Consistent marginals for a spin-(1, ½) Heisenberg strip with two sites and two triangles per cell

Each cell n ∈ ℤ has spins aₙ and bₙ of lengths 1 and ½ (ħ = 1), and

H = Σₙ [aₙ·bₙ + bₙ·aₙ₊₂ + aₙ·aₙ₊₁ + aₙ·aₙ₊₂].

Bound the ground-state energy per cell, e, by requiring a cluster's density matrix to look translation invariant.

Gaps and percentages come from the printed, rounded numbers, unless stated otherwise.

On the consecutive sites a₁, b₁, a₂, b₂, a₃ (written a₁…a₃), sharing each term equally among its copies gives

K = (1/2) (a₁·b₁ + a₂·b₂ + a₁·a₂ + a₂·a₃) + b₁·a₃ + a₁·a₃,

whose translates add up to H. The lowest sectors of K begin at −3.1411 for total spin 0 (4 multiplets), −2.772 for 1 (9) and −1.947 for 2 (8). The lowest is a root of 32λ⁴ + 256λ³ + 726λ² + 860λ + 357. So e ≥ −3.142 (bounds are verified and rounded outwards). Averaged over translations, the true state has the same reduced density matrix (marginal) on a₁b₁a₂ and a₂b₂a₃, and minimizing ⟨K⟩ under that condition raises the bound to −2.564. To see what matters, each row below requires one more operator to have the same mean on all its copies in the cluster. Each was picked for its gain and simplicity, from up to 13 tried at that step.

operator | copies' means in the previous optimal density matrix | e ≥ | part of the full gain so far | lost if only this row is dropped (from unrounded values)
aₙ·bₙ | 0.22, −0.98 | −2.708 | 75% | 57%
bₙ·aₙ₊₁ | 0.46, 0.11 | −2.654 | 84% | 12%
{bₙ·aₙ, aₙ·aₙ₊₁} (anticommutator) | −0.72, 1.59 | −2.577 | 98% | 12%
{aₙ·aₙ₊₁, aₙ₊₁·bₙ} (anticommutator) | −0.79, −0.60 | −2.570 | 99% | 1%

The multipliers of these conditions add terms that cancel between translates. Rounded, they give the certificate

K′ = 1.05 a₁·b₁ − 0.05 a₂·b₂ + b₁·a₃ + 0.5 a₁·a₂ + 0.5 a₂·a₃ + a₁·a₃ + 0.45 b₁·a₂ − 0.45 b₂·a₃ − 0.05 {b₁·a₁, a₁·a₂} + 0.05 {b₂·a₂, a₂·a₃} − 0.05 {a₁·a₂, a₂·b₁} + 0.05 {a₂·a₃, a₃·b₂}.

The lowest sectors of K′ begin at −2.572 for total spin 0, −2.57305 for 1 and −1.901 for 2. So e ≥ −2.574. The last row's −2.570 uses the multipliers before rounding, and the full −2.564 uses all the conditions, in separate certificates.

Matrix-product states of bond dimension χ give e ≤ −1.770 (χ = 2), −1.919 (χ = 4), −1.977 (χ = 8), −2.002 (χ = 16) and −2.015 (χ = 32). The best product state found has −1.500, so the correlation energy is about 0.515. The table's three lower bounds impose no condition, equal means for the terms of H, and equal marginals. The gap from the third to −2.015 is given relative to the correlation energy.

best cluster tried of each length | states | no condition | terms of H | marginals | gap | time
a₁…a₃ | 108 | −3.142 | −2.708 | −2.564 | 107% | 0.2 s
a₁…b₃ | 216 | −3.087 | −2.666 | −2.446 | 84% | 0.1 s
a₁…a₄ | 648 | −2.714 | −2.414 | −2.257 | 47% | 0.3 s
b₁…a₅ | 1296 | −2.701 | −2.405 | −2.221 | 40% | 0.5 s
a₁…a₅ | 3888 | −2.419 | −2.188 | −2.104 | 17% | 6 s

Hence −2.104 ≤ e ≤ −2.015. The lower bound comes from the marginals on a₁…a₅, by a separate certificate that is not printed. On a₁…a₅, operators outside H close 49% of the gap left at −2.188.

uncertified mean | optimum on 5 spins | on 9 | trial state
aₙ·bₙ | −0.444 | −0.430 | −0.438
bₙ·aₙ₊₂ | −0.371 | −0.430 | −0.431
aₙ·aₙ₊₁ | −0.682 | −0.676 | −0.699
aₙ·aₙ₊₂ | −1.066 | −0.568 | −0.447
bₙ·aₙ₊₁ | 0.301 | 0.450 | 0.454
{bₙ·aₙ, aₙ·aₙ₊₁} | −0.216 | 0.428 | 0.475
{aₙ·aₙ₊₁, aₙ₊₁·bₙ} | −0.739 | −0.748 | −0.767

The optimum has entropy 1.77 bits on a₁…a₃ but 3.16 on a₁b₁a₂, a drop that no translation-invariant state can have. On a₁…a₅ the drop is 0.70 bits.